Choosing moments to bound the energy of [5]radialene in the Hubbard model

The molecule is C₁₀H₁₀, with the SMILES C=C1C(=C)C(=C)C(=C)C1=C. Its 10 carbons, numbered in that order, have one π orbital each, and the 10 bonds are 1–2–3–4, 5–6, 7–8, 9–10, 2–9, 3–5, 5–7 and 7–9. The Hamiltonian is H = −t Σ hᵢⱼ + U Σ nᵢ↑nᵢ↓, where hᵢⱼ = Σσ (c†ᵢσ cⱼσ + h.c.) hops along a bond. Here t = 1 and U = 4, so energies are in units of t.

E₀ is the lowest energy of this finite lattice model with 10 π electrons. Which of 11 families of constraints raise a lower bound on it most?

Bounds are rounded outwards (lower ones down, upper ones up). Unless stated otherwise, gaps and percentages come from the printed numbers.

The Hückel levels are −2.414, −1.356 (twice), −0.477 (twice), 0.414, 0.738 (twice) and 2.095 (twice), so 10 free electrons close a shell below a gap of 0.891, at a total of −12.16. With the interaction, the best determinant found, which breaks spin symmetry with |n↑ − n↓| up to 0.88, gives E₀ ≤ −4.26731, and a Lanczos vector of spin 0 over 63,504 determinants gives E₀ ≤ −5.58502. Their difference, 1.31771, serves as the correlation energy.

A ground state makes the matrix ⟨A†B⟩ positive semidefinite for A, B in any list of operators, and has ⟨A†(Σnᵢ − 10)⟩ = 0, so the least ⟨H⟩ under these conditions is a lower bound. The first list has 1, cᵢσ, nᵢ, nᵢ↑nᵢ↓, cᵢ↑cᵢ↓, the spins Sᵢ and their adjoints. Averaging over spin rotations and the 10 permutations of the atoms that preserve H leaves 49 unknown moments, and the bound is −12.15965. No state has the optimal moments found. They make atom 2 empty, single and double with probabilities p₀ = 0.000, p₁ = 1.000 and p₂ = 0.000, for which Cauchy–Schwarz limits √(⟨h₁₂⟩² + ⟨h₂₃⟩² + ⟨h₂₉⟩²) to √(8p₁)(√p₀ + √p₂) = 0.00, yet they have √(1.670² + 0.762² + 0.762²) = 1.99.

At atom 2 the equations of motion are
  [c₂↑, H] = −c₁↑ − c₃↑ − c₉↑ + 4n₂↓c₂↑,
  [n₂↓c₂↑, H] = 4n₂↓c₂↑ − (n₂↓c₁↑ − S⁻₂c₁↓ + c†₁↓c₂↑c₂↓) − (n₂↓c₃↑ − S⁻₂c₃↓ + c†₃↓c₂↑c₂↓) − (n₂↓c₉↑ − S⁻₂c₉↓ + c†₉↓c₂↑c₂↓).
They suggest some of these 11 candidates, each taken together with adjoints, spin-rotated images and i ↔ j:
- Hubbard operators: nᵢ↓cᵢ↑ on the 10 atoms
- hops: Σσ c†ᵢσ cⱼσ on the 10 bonds
- spin-flip hops: c†ᵢ↑cⱼ↓ on the 10 bonds
- spin-dressed electrons: Sᶻᵢcⱼ↑ + S⁻ᵢcⱼ↓ on the 10 bonds
- charge-dressed electrons: nᵢcⱼ↑ on the 10 bonds
- spin-3/2 operators: S⁺ᵢcⱼ↓ on the 10 bonds
- electron triples: cᵢ↑cᵢ↓cⱼ↑ on the 10 bonds
- distant spin dressings: Sᶻᵢcₖ↑ + S⁻ᵢcₖ↓ on the 15 pairs i, k two bonds apart
- distant pair dressings: c†ₖ↓cᵢ↑cᵢ↓ on the 15 pairs i, k two bonds apart
- three-site operators: the spin-½ parts of c†cc, one factor per atom, on the 15 connected triples
- two-site density matrices: ρ ⪰ 0 on the 10 bonds

Each round tries every candidate left. The table gives the share of the remaining gap that it closes, and the best is kept. A row ends when its family is kept. We stop after six rounds. Figures for sets whose bounds aren't printed use unrounded values.

candidate | round 1 | round 2 | round 3 | round 4 | round 5 | round 6
Hubbard operators | 87%
hops | 55% | 0% | <0.1% | <0.1% | 1% | <0.1%
spin-flip hops | 4% | 0% | 15% | 1% | 3% | 4%
spin-dressed electrons | 0% | 60%
charge-dressed electrons | 67% | 19% | 6% | 6% | 19%
spin-3/2 operators | 0% | 0% | 30% | 0% | 0.1% | 0%
electron triples | 0% | 0% | 0% | 0% | 3% | 1%
distant spin dressings | 0% | 32% | 56%
distant pair dressings | 0.1% | 2% | 1% | 1% | 7% | 11%
three-site operators | 0% | 14% | 50% | 22%
two-site density matrices | 43% | 0% | 0.1% | 0.1% | 1% | 0.1%

round | added | moments | largest block | seconds for the kept set | E₀ ≥ | gap/correlation energy
1 | Hubbard operators | 66 | 12 | 0.1 | −6.40872 | 63%
2 | spin-dressed electrons | 119 | 23 | 0.2 | −5.91111 | 25%
3 | distant spin dressings | 252 | 38 | 0.5 | −5.72927 | 11%
4 | three-site operators | 937 | 83 | 15 | −5.69825 | 8.6%
5 | charge-dressed electrons | 1098 | 94 | 20 | −5.67640 | 6.9%
6 | distant pair dressings | 1406 | 109 | 29 | −5.66648 | 6.2%

The spin-dressed electrons work together with the Hubbard operators: they raise the bound by under 0.001 in round 1, but by 0.49761 in round 2. Once the Hubbard operators are in, the gain from charge-dressed electrons falls from 4.413 to 0.160. Leaving one family out of the final set multiplies its gap by 2.0 (Hubbard operators), 3.3 (spin-dressed electrons), 1.43 (distant spin dressings), 1.64 (three-site operators), 1.30 (charge-dressed electrons) and 1.12 (distant pair dressings).

Here are some uncertified moments of the optima found, beside the symmetry-averaged trial state's. Spin correlations are left out where the energy needn't fix them yet.

moment | round 1 | round 2 | round 6 | trial state
⟨n₁⟩ | 1.000 | 0.999 | 0.999 | 0.999
⟨n₂⟩ | 1.000 | 1.001 | 1.001 | 1.001
⟨n₁↑n₁↓⟩ | 0.053 | 0.064 | 0.070 | 0.073
⟨n₂↑n₂↓⟩ | 0.108 | 0.115 | 0.117 | 0.116
⟨h₁₂⟩ | 1.135 | 1.171 | 1.204 | 1.247
⟨h₂₃⟩ | 0.793 | 0.726 | 0.678 | 0.628
⟨S₁·S₂⟩ | – | −0.471 | −0.467 | −0.492
⟨S₂·S₃⟩ | – | −0.211 | −0.138 | −0.121

The mean occupations per one-electron orbital, each rounded on its own, are:

level | round 1 | round 2 | round 6 | trial state
−2.414 | 1.923 | 1.874 | 1.861 | 1.854
−1.356 | 1.801 | 1.790 | 1.777 | 1.765
−0.477 | 1.430 | 1.510 | 1.542 | 1.574
0.414 | 0.618 | 0.552 | 0.521 | 0.454
0.738 | 0.403 | 0.346 | 0.330 | 0.341
2.095 | 0.096 | 0.141 | 0.160 | 0.166

With the multipliers checked in interval arithmetic, the families kept give −5.66648 ≤ E₀ ≤ −5.58502. For other values of U, here is the bracket with the first list and Hubbard operators, and the share of it that one more family closes.

U | 1 | 2 | 8 | 16
E₀ ≤ | −9.896 | −8.084 | −3.208 | −1.671
E₀ ≥ | −10.024 | −8.477 | −4.179 | −2.364
hops | 0% | 0% | 0% | 0%
spin-flip hops | 0% | 0% | 0% | 0%
spin-dressed electrons | 64% | 62% | 64% | 69%
charge-dressed electrons | 30% | 22% | 20% | 18%
spin-3/2 operators | 0% | 0% | 0% | 0%
electron triples | 0% | 0% | 0% | 0%
distant spin dressings | 40% | 38% | 23% | 12%
distant pair dressings | 8% | 5% | 1% | 0.1%
three-site operators | 20% | 17% | 11% | 5%
two-site density matrices | 0% | 0% | 0% | 0%